Cutting a C₂₀H₁₂ hydrocarbon with one pentagon and four hexagons into fragments: lower bounds in the Hubbard model

The molecule is C₂₀H₁₂, with the SMILES C1=CC=C2C3=C(C=CC2=C1)C1=CC=CC2=C1C3=CC=C2. Its 20 carbons, numbered in that order, have one π orbital each, and the 24 bonds are 1–2–…–10, 11–12–…–20, 1–10, 4–9, 5–17, 6–11, 11–16 and 15–20. The Hamiltonian is H = −t Σ hᵢⱼ + U Σ nᵢ↑nᵢ↓, where hᵢⱼ = Σσ (c†ᵢσ cⱼσ + h.c.) hops along a bond. Here t = 1 and U = 4, so energies are in units of t.

We bound E₀, the lowest energy of this finite lattice model with 20 π electrons, using interacting pieces of at most six atoms.

Bounds are rounded outwards (lower ones down, upper ones up), unless marked “about”. Gaps and percentages come from the printed numbers.

From above, the best determinant found, which breaks spin symmetry with |n↑ − n↓| up to 0.77, gives −10.737 and a matrix-product state of bond dimension 300 gives E₀ ≤ −13.337, with a hopping energy of −22.9. For a lower bound, put xᵢ = nᵢ − 1 and qᵢ = xᵢ²/2. Since Σxᵢ = 0, the on-site terms equal 4Σqᵢ, and any multiple μΣxᵢ can be subtracted. If H is cut into pieces, E₀ is at least the sum of their lowest eigenvalues, each taken over all electron numbers N and spins S (Anderson's bound).

Start with the stars (an atom and its neighbours). Each term is shared equally among those of the 20 pieces that contain it. Here μ = 0. Like pieces share a row.

piece | how many | N, S | energy ≥
−(1/2)(h₁₂ + h₂₃) + (4/3)(q₁ + q₂ + q₃) | 4 | 3, 1/2 | −0.7932
−(1/2)(h₁,₁₀ + h₉,₁₀) + (4/3)(q₁ + q₁₀) + q₉ | 8 | 3, 1/2 | −0.8247
−(1/2)(h₃₄ + h₄₅ + h₄₉) + (4/3)q₃ + q₄ + q₅ + q₉ | 4 | 4, 1 | −1.1430
−(1/2)(h₄₅ + h₅₆ + h₅,₁₇) + q₄ + q₅ + q₆ + q₁₇ | 2 | 4, 1 | −1.1701
−(1/2)(h₄₉ + h₈₉ + h₉,₁₀) + q₄ + q₉ + (4/3)(q₈ + q₁₀) | 2 | 4, 1 | −1.1152

So E₀ ≥ −4×0.7932 − 8×0.8247 − 4×1.1430 − 2×1.1701 − 2×1.1152 = −18.9130. The pieces' ground states disagree: ⟨h₃₄⟩ is 0.99 in {3, 4, 5, 9} but 1.32 in {2, 3, 4} (the trial state has 0.89), and ⟨q₅⟩ is 0.091 in {3, 4, 5, 9} but 0.187 in {4, 5, 6, 17} (the trial state has 0.129). Moving a little of a term to the piece where it contributes the higher energy raises the sum.

The next table tunes the shares, then adds a free-electron piece that spans the whole graph (its minimum is −Σ|one-electron levels|), and then lets overlapping pieces trade terms Sᵢ·Sⱼ, xᵢxⱼ and longer hops that cancel in the sum. Each entry has its own tuned μ.

pieces | how many | atoms in each | equal | tuned | free piece | trades | gap/hopping energy | seconds
bonds | 24 | 2 | −32.09 | −32.01 | −23.63 | −23.63 | 45% | 5.2
stars | 20 | 3–4 | −18.92 | −16.50 | −16.50 | −16.35 | 13% | 7.5
connected triples | 36 | 3 | −21.10 | −19.29 | −18.56 | −18.49 | 23% | 20
pentagons and hexagons | 5 | 5–6 | −17.21 | −17.02 | −16.66 | −16.54 | 14% | 9.3
connected sets of four | 64 | 4 | −21.03 | −16.06 | −16.06 | −15.51 | 9.5% | 180
bonds with all their neighbours | 24 | 4–6 | −18.53 | −15.65 | −15.65 | −14.91 | 6.9% | 140

For the bonds with all their neighbours, the three steps remove 55%, 0% and 14% of the equal shares' gap. The stars end above the pentagons and hexagons, although the latter have up to six atoms. Without the free piece, the tuned bonds do worse than simply dropping U, which gives about −28.21.

Here is a whole certificate on the pentagons and hexagons, with the shares from the column “free piece” rounded. Here μ = 0. A piece's slack is its mean in the trial state less its bound.

piece | copies | N, S | energy ≥ | slack
−(h₁₂ + h₁,₁₀ + h₂₃) − 0.7h₃₄ − 0.3h₄₉ − 0.9h₉,₁₀ + 4(q₁ + q₂ + q₃ + q₁₀) + 1.8(q₄ + q₉) | 1 | 6, 0 | −3.061 | 0.364
−0.5(h₄₅ + h₄₉) − 0.2h₅₆ − 0.8h₆₇ − h₇₈ − 0.9h₈₉ + 2.2(q₄ + q₉) + 1.6q₅ + 2q₆ + 4(q₇ + q₈) | 1 | 6, 0 | −2.469 | 0.622
−0.6(h₅₆ + h₅,₁₇ + h₆,₁₁ + h₁₁,₁₆) − 0.5h₁₆,₁₇ + 2.4q₅ + 2q₆ + 2.5q₁₁ + 1.5q₁₆ + 2.2q₁₇ − 0.2x₁₆ | 1 | 5, 1/2 | −1.651 | 0.726
−0.8h₁₁,₁₂ − 0.2h₁₁,₁₆ − (h₁₂,₁₃ + h₁₃,₁₄) − 0.9h₁₄,₁₅ − 0.4h₁₅,₁₆ + 1.5q₁₁ + 4(q₁₂ + q₁₃ + q₁₄) + 2q₁₅ + 1.1q₁₆ + 0.1x₁₆ | 1 | 6, 0 | −2.737 | 0.353
−0.4h₁₅,₁₆ − 0.9h₁₅,₂₀ − 0.3h₁₆,₁₇ − 0.8h₁₇,₁₈ − (h₁₈,₁₉ + h₁₉,₂₀) + 2q₁₅ + 1.4q₁₆ + 1.8q₁₇ + 4(q₁₈ + q₁₉ + q₂₀) + 0.1x₁₆ | 1 | 6, 0 | −2.761 | 0.377
−0.3h₃₄ − 0.5h₄₅ − 0.2(h₄₉ + h₅₆ + h₆₇ + h₁₁,₁₂ + h₁₁,₁₆ + h₁₅,₁₆ + h₁₆,₁₇ + h₁₇,₁₈) − 0.4(h₅,₁₇ + h₆,₁₁) − 0.1(h₈₉ + h₉,₁₀ + h₁₄,₁₅ + h₁₅,₂₀) | 1 | free | −4.057 | 0.956

So E₀ ≥ −3.061 − 2.469 − 1.651 − 2.737 − 2.761 − 4.057 = −16.736. The slacks add up to 3.398, which is this certificate's gap up to rounding, and 28% of that lies in the free piece. The best entry in the table of all the cuts gives −14.91 ≤ E₀ ≤ −13.337.